Barta bounds for the 1sσ level of NeN¹⁶⁺ at R = 0.3

An electron in ℝ³ has H = −½Δ − 10/r_A − 7/r_B in atomic units, with A and B fixed 0.3 apart. With ξ = (r_A+r_B)/0.3 and η = (r_B−r_A)/0.3, 1sσ is f(ξ)g(η), where f has no node and g has no node. We enclose its energy E without any integral.

Bounds are rounded outwards (lower ones down, upper ones up). Gaps come from the printed bounds.

The atomic ψ = exp(−10r_A) has Hψ/ψ = −50 − 7/r_B, which has no floor. With both cusps, exp(−10r_A − 7r_B) has Hψ/ψ = −149/2 − 70cos θ, where AB subtends θ at the electron, so −289/2 ≤ E ≤ −9/2.

For E = −(200/9)p², 2r_Ar_B(H−E) acts on fg as the sum of
X = −(ξ²−1)∂² − 2ξ∂ + p²(ξ²−1) − 5.1ξ and Y = −(1−η²)∂² + 2η∂ + p²(1−η²) − 0.9η.
X's lowest eigenvalue α and Y's lowest β grow with p and cancel at 1sσ, so α + β ≥ 0 at some p proves E ≥ −(200/9)p². By Barta's inequality they lie within the ranges of Xf/f and Yg/g for positive trial functions.

From below, take p = 1.848, t = (ξ−1)/(ξ+1) in [0,1), and f = (ξ+1)^(0.38) e^(−1.848ξ)h(t). Then Xf/f has the term (3.696×1.38 − 5.1)ξ ≥ 0.00048, and the rest is −1.7845 − 0.1444t − [t(1−t)²h″ + (1 − 8.632t + 0.24t²)h′]/h. Put h = exp(∫v dt) with v = 0.017. That makes the rest
−1.8015 + 0.0021t − 0.0035t² − 0.0003t³,
whose turning and end values are −1.8015 at t = 0, −1.8012 at 0.28 and −1.8032 at 1. Adding the ξ term's 0.00048, α ≥ −1.803.
Put g = exp(∫v dη) with v = 0.721 + 0.998η − 0.364η². Then Yg/g = 3.4151 − 0.9η − 3.4151η² − (1−η²)(1.5178 + 0.7111η + 0.4711η² − 0.7265η³ + 0.1325η⁴) + 2η(0.721 + 0.998η − 0.364η²)
= 1.8973 − 0.1691η − 0.3724η² + 0.7097η³ + 0.3386η⁴ − 0.7265η⁵ + 0.1325η⁶,
whose turning and end values are 2.1820 at η = −1, 1.8081 at −0.68, 1.9122 at −0.16, 1.8078 at 0.55, 1.8249 at 0.87 and 1.8100 at 1. So β ≥ 1.807, α + β ≥ 0.004, and E ≥ −(200/9)(1.848)² ≥ −75.90. Here and below, coefficients are shown rounded, but each step and value uses the exact ones.

From above, take p = 1.83, and f = (ξ+1)^(0.39) e^(−1.83ξ)h(t). Then Xf/f has the term (3.66×1.39 − 5.1)ξ ≤ −0.0126, and the rest is −1.8174 − 0.1521t − [t(1−t)²h″ + (1 − 8.54t + 0.22t²)h′]/h. Put h = exp(∫v dt) with v = 0.02. That makes the rest
−1.8374 + 0.0183t − 0.0036t² − 0.0004t³,
which runs from −1.8374 at t = 0 to −1.8231 at 1. Adding the ξ term's −0.0126, α ≤ −1.835.
Put g = exp(∫v dη) with v = 0.79 + 0.9η − 0.35η². Then Yg/g = 3.3489 − 0.9η − 3.3489η² − (1−η²)(1.5241 + 0.722η + 0.257η² − 0.63η³ + 0.1225η⁴) + 2η(0.79 + 0.9η − 0.35η²)
= 1.8248 − 0.042η − 0.2818η² + 0.652η³ + 0.1345η⁴ − 0.63η⁵ + 0.1225η⁶,
whose turning and end values are 1.8200 at η = −1, 1.6357 at −0.77, 1.8262 at −0.06, 1.8021 at 0.39, 1.8255 at 0.79 and 1.7800 at 1. So β ≤ 1.827, α + β ≤ −0.008, and E ≤ −(200/9)(1.83)² ≤ −74.42.

At p = 1.848, α's floor −1.803 becomes −1.93 without the coefficient 0.017. At p = 1.848, β's floor 1.807 becomes 0.36 without the coefficient 0.721, −0.19 without the coefficient 0.998 and 1.45 without the coefficient −0.364. Without (ξ+1)^(0.38), Xf/f would fall like −1.404ξ and give no bound.

Tuning p and the polynomials in the two exponents, of the listed degrees in t and η, gives these bounds on E. It starts from a fit to the finite-difference results below. The slack is how far the floors lie under α and β at the true p.
degrees | lower | upper | gap/(−E) | slack under α, β | time
0, 0 | −193 | −55 | 183% | 0.1, 3 | 2 ms
0, 1 | −145 | −70 | 100% | 0.1, 2 | 30 ms
1, 2 | −79.8 | −73.2 | 8.8% | 0.0004, 0.2 | 90 ms
1, 3 | −75.77 | −74.87 | 1.2% | 0.0004, 0.03 | 90 ms
2, 4 | −75.76 | −74.90 | 1.1% | 6×10⁻⁶, 0.03 | 90 ms
3, 6 | −75.325 | −75.269 | 0.074% | <10⁻⁶, 0.002 | 80 ms
4, 8 | −75.2942 | −75.2909 | 0.0044% | <10⁻⁶, 9×10⁻⁵ | 90 ms

Finite differences, uncertified, give E ≈ −75.2926 and α = −β ≈ −1.821. At degree 3, the best Yg/g touches its floor at −0.69 (weight 0.17), 0.55 (weight 0.58) and 1.00 (weight 0.25), the weights being the Lagrange multipliers of the search for the highest floor. As a distribution these have ⟨η⟩ = 0.45 and ⟨η²⟩ = 0.51, against the true 0.49 and 0.49.